Quantum free energy of a crystal with the Lieb structure at T = 1/8

An infinite planar crystal has lattice vectors (2, 0) and (0, 2), with A of mass 1 at (0, 0) and B of mass 2 at (1, 0), (0, 1). Each pair along a unit vector n has energy ½κ(n·(u − u′))² in its in-plane displacements, with κ = 3 at distance 1 and κ = 2 at distance √2. With ħ and Boltzmann's constant 1, bound W, the excess of the quantum over the classical free energy per mode.

Bounds are rounded outwards (lower ones down, upper ones up), and the gaps between them come from the printed numbers.

W is the mean of g = T ln(sinh y/y), y = 4√x, over the eigenvalues x = ω² of D, the matrix of force constants with each row divided by the mass of its site. As a sum of T ln(1 + x/ν²) over Matsubara frequencies ν, g(x) has derivatives of alternating sign. Since (a − b)² ≤ 2a² + 2b² for each spring, x is at most twice the highest ω² of one atom with the rest clamped, so x ≤ 12.

Site A has four springs of 3 to mass 2, so its own block of D has eigenvalues 6, 6 and it adds to tr D² 2×6² + 4×9/2 = 90.
Each of the two sites B has two springs of 3 to mass 1 and four springs of 2 to mass 2, so its own block of D has eigenvalues 2, 5 and it adds to tr D² 2² + 5² + 2×9/2 + 4×1 = 42.

For k = 0, 1, …, the moments mₖ = ⟨xᵏ⟩ begin 1, 13/3, 29, 688/3, 5870/3, 17351, 629215/4, 2893027/2. The means of (12 − x)xᵏ begin 23/3, 23, 356/3, 2386/3, 6129, 203633/4.

A Gauss, Radau or Lobatto rule replaces the spectrum by a few weighted nodes with the same moments up to order K, fixing none, one or both ends of x's range as nodes. The others are the roots of a polynomial that is orthogonal under the weight which vanishes at those ends. The rule integrates a Hermite interpolant of g, whose remainder has one sign, so rules with a node at 0 give lower bounds and the others upper bounds.
K = 1: Lobatto gives (23/36) g(0) + (13/36) g(12), so W ≥ 0.475.
   Gauss gives g(13/3), so W ≤ 0.690.
K = 2: Radau gives (92/261) g(0) + (169/261) g(87/13), so W ≥ 0.592.
   Radau gives (23/27) g(3) + (4/27) g(12) ≈ 0.458 + 0.195, so W ≤ 0.653.
K = 3: Lobatto gives 0.2674 g(0) + 0.6517 g(356/69) + 0.08092 g(12) ≈ 0 + 0.5039 + 0.1066, so W ≥ 0.610.
   Gauss, from the roots of 92x² − 933x + 1375, gives 0.61236 g(1.7895) + 0.387643 g(8.35179) ≈ 0.2281 + 0.4080, so W ≤ 0.637.
K = 4: Radau, from the roots of 1375x² − 16454x + 37346, gives 0.1585 g(0) + 0.54006 g(3.0441) + 0.30141 g(8.9225) ≈ 0 + 0.29318 + 0.33059, so W ≥ 0.6237.
   Radau, from the roots of 3427x² − 30314x + 37898, gives 0.543575 g(1.5069) + 0.421105 g(7.3388) + 0.0353204 g(12) ≈ 0.1784 + 0.4085 + 0.0465, so W ≤ 0.6334.
K = 5: Lobatto, from the roots of 37898x² − 419287x + 852776, gives 0.1360 g(0) + 0.51983 g(2.6860) + 0.329367 g(8.37761) + 0.014815 g(12) ≈ 0 + 0.25875 + 0.34729 + 0.01951, so W ≥ 0.6255.
   Gauss, from the roots of 17761x³ − 258166x² + 945131x − 681943, gives 0.3688 g(0.9537) + 0.3786 g(4.371) + 0.2526 g(9.211) ≈ 0.0853 + 0.2625 + 0.2826, so W ≤ 0.6304.
K = 6: Radau, from the roots of 2727772x³ − 46475707x² + 226839170x − 290134078, gives 0.1013 g(0) + 0.42790 g(2.0073) + 0.252478 g(5.64658) + 0.21832 g(9.3841) ≈ 0 + 0.17326 + 0.20703 + 0.24710, so W ≥ 0.6273.
   Radau, from the roots of 16698932x³ − 225715313x² + 738123994x − 453024170, gives 0.31710 g(0.79618) + 0.3972 g(3.835) + 0.27949 g(8.8860) + 0.006178 g(12) ≈ 0.06353 + 0.25231 + 0.30576 + 0.00814, so W ≤ 0.6298.

Gaps are relative to the last row's midpoint, W ≈ 0.629, and some odd K are skipped.
K | W ≥ | W ≤ | gap/W
6 | 0.6273 | 0.6298 | 0.40%
7 | 0.6278 | 0.6291 | 0.21%
8 | 0.62834 | 0.62896 | 0.099%
10 | 0.62860 | 0.62878 | 0.029%
12 | 0.628669 | 0.628723 | 0.0086%
14 | 0.628687 | 0.628705 | 0.0029%
16 | 0.6286929 | 0.6286986 | 0.00091%
18 | 0.6286947 | 0.6286966 | 0.00030%
These rules and 18 exact moments took 0.2 s. The Wigner–Kirkwood series begins 13/9 − 232/45 + 352256/8505 − 1202176/2835 ≈ −386.3, with growing terms. At K = 8, knowing only x ≤ 24 gives W ≤ 0.62902, and having no ceiling W ≤ 0.62908, which multiply the gap by 1.1 and 1.2.

Doubling the mass of every B changes the moments to 1, 19/6, 71/4, 2821/24, 39323/48, …, and K = 18 then gives 0.4929512 ≤ W′ ≤ 0.4929517. The reduced isotopic partition-function ratio r per B has ln r = 3(W − W′)/T, so 3.257832 ≤ ln r ≤ 3.257890, where Bigeleisen and Mayer's first-order formula gives 9.33.